Is there a gap in a qutrit chain with the moves 021 ↔ 210 and 022 ↔ 201?

Each site of an infinite chain has the states |0⟩, |1⟩, |2⟩, and H = Σhᵢ, where hᵢ acts on 3 consecutive sites as P₁ + P₂, with orthogonal projectors on
P₁: 3|021⟩ − |210⟩
P₂: 2|022⟩ − |201⟩
Bound Δ, the infimum of the positive spectrum over all finite defects and domain walls between zero-energy states.

All bounds are rounded outwards (lower ones down, upper ones up). The factor after “at least” comes from the printed bounds, and is rounded down.

The moves conserve the count N(1) + N(2). Up to period 3, the repeating patterns on which no term acts are 0, 1, 2, 01, 02, 12, 001, 002, 011, 112 and 122.

Upper bounds. H maps a finite defect in such patterns only to other shapes and positions of it, and any positive level among these is at least Δ (z is the Bloch phase per step, tried at ±1). A search of hundreds of defects for low levels gave these examples:
- …000 222… and …000 201 222… form a closed class, which stays in place. On it 5H = [[4,−2], [−2,1]]. Here there is 1 zero mode, and the next level is 1.
- …000 21 000… only hops, in steps of 1. On it 10H = 10 − 3z − 3z⁻¹. At z = 1 this is 2/5.
- …0202 2 0101… only hops, in steps of 2. On it 5H = 5 − 2z − 2z⁻¹. At z = 1 this is 1/5.

On 4 sites, h₁+h₂ splits the strings on which it acts into connected classes:
0021 0210 2100: [[9,−3,0], [−3,10,−3], [0,−3,1]]/10, eigenvalues 0, 7/10, 13/10
0022 0201 (and 9 more with this spectrum): [[4,−2], [−2,1]]/5, eigenvalues 0, 1

On 5 sites, h₁+h₂+h₃ has these classes:
00021 00210 02100 21000: [[9,−3,0,0], [−3,10,−3,0], [0,−3,10,−3], [0,0,−3,1]]/10, characteristic polynomial x(x − 1)(50x² − 100x + 41), eigenvalues 0, (10 − 3√2)/10, 1, (10 + 3√2)/10
00022 00201 (and 34 more with this spectrum): [[4,−2], [−2,1]]/5, eigenvalues 0, 1
00211 02101 21001 (and 4 more with this spectrum): [[9,−3,0], [−3,10,−3], [0,−3,1]]/10, eigenvalues 0, 7/10, 13/10
02021 02210 20110 (and 1 more with this spectrum): [[9,−3,0], [−3,9,−4], [0,−4,2]]/10, characteristic polynomial x(25x² − 50x + 23), eigenvalues 0, (5 − √2)/5, (5 + √2)/5
02022 02201 20101: [[4,−2,0], [−2,5,−2], [0,−2,1]]/5, eigenvalues 0, 3/5, 7/5

Lower bounds. Let εₘ be the least nonzero level of m consecutive terms with open ends. Terms more than 2 apart commute, so their products are ≥ 0, and ‖h‖ ≤ 1. Squaring the block and adding its translates, as Knabe did, then gives Δ ≥ (mεₘ − 2²)/(m − 2), which no length below makes positive. A semidefinite program also finds a γ for which H² − γH splits into positive m-term pieces and positive distant products, so Δ ≥ γ.
m | largest matrix | εₘ ≥ | in the class of | unknowns in the program | γ | seconds
3 | 4 | 0.5757 | 00021 | 13 | 0.199999 | 0.09
4 | 6 | 0.5145 | 000021 | – | not run | 0.02
5 | 10 | 0.4343 | 0202022 | – | not run | 0.05
6 | 15 | 0.4343 | 00202022 | – | not run | 0.1

A short certificate, checked exactly, is M = (1/2){h₁,h₂} + (1/2){h₂,h₃} + {h₁,h₃} + ΣᵢΣ_P aᵢ(P) Pᵢ ≥ 0, where h = ΣP:
projector | a₁, a₂, a₃ | 1 − Σa
P₁ | 1/3, 1/6, 3/10 | 1/5
P₂ | 2/5, 0, 2/5 | 1/5
The anticommutators have total weight 1 at each distance up to 2, as in H², and farther terms commute and have products ≥ 0. So the translates of M add up to at most H² − (1/5)H, and Δ ≥ 1/5. On the tightest classes of connected states on which a term acts, M is
00021 00210 02100 21000: [[162,−135,27,0], [−135,162,−120,27], [27,−120,244,−69], [0,27,−69,20]]/600, eigenvalues 0, 0.00958, 0.316, 0.654
00211 02101 21001 (and 1 more with this spectrum): [[90,−111,27], [−111,244,−69], [27,−69,20]]/600, eigenvalues 0, 0.0564, 0.534
00220 02010 (and 8 more with this spectrum): [[0,0], [0,0]], eigenvalues 0 (×2)
01021 01210 (and 3 more with this spectrum): [[27,−9], [−9,3]]/100, eigenvalues 0, 3/10
02021 02210 20110: [[27,−33,12], [−33,51,−20], [12,−20,8]]/100, characteristic polynomial x(1250x² − 1075x + 46), eigenvalues 0, 0.0452, 0.815
02022 02201 20101: [[8,−12,4], [−12,18,−6], [4,−6,2]]/25, eigenvalues 0 (×2), 28/25
02110 21010 (and 3 more with this spectrum): [[9,−3], [−3,1]]/30, eigenvalues 0, 1/3
02121 21021 21210: [[90,−111,27], [−111,145,−36], [27,−36,9]]/300, characteristic polynomial x(30000x² − 24400x + 273), eigenvalues 0, 0.0113, 0.802
02122 21022 21201: [[45,−51,18], [−51,77,−30], [18,−30,12]]/150, characteristic polynomial x(1875x² − 1675x + 92), eigenvalues 0, 0.0588, 0.835
10021 10210 12100 (and 1 more with this spectrum): [[162,−135,27], [−135,162,−39], [27,−39,10]]/600, eigenvalues 0, 0.0493, 0.507
10211 12101 (and 3 more with this spectrum): [[9,−3], [−3,1]]/60, eigenvalues 0, 1/6

The certificate meets the last defect's level, so Δ = 1/5 exactly. The level ε₆ exceeds Δ by a factor of at least 2.1.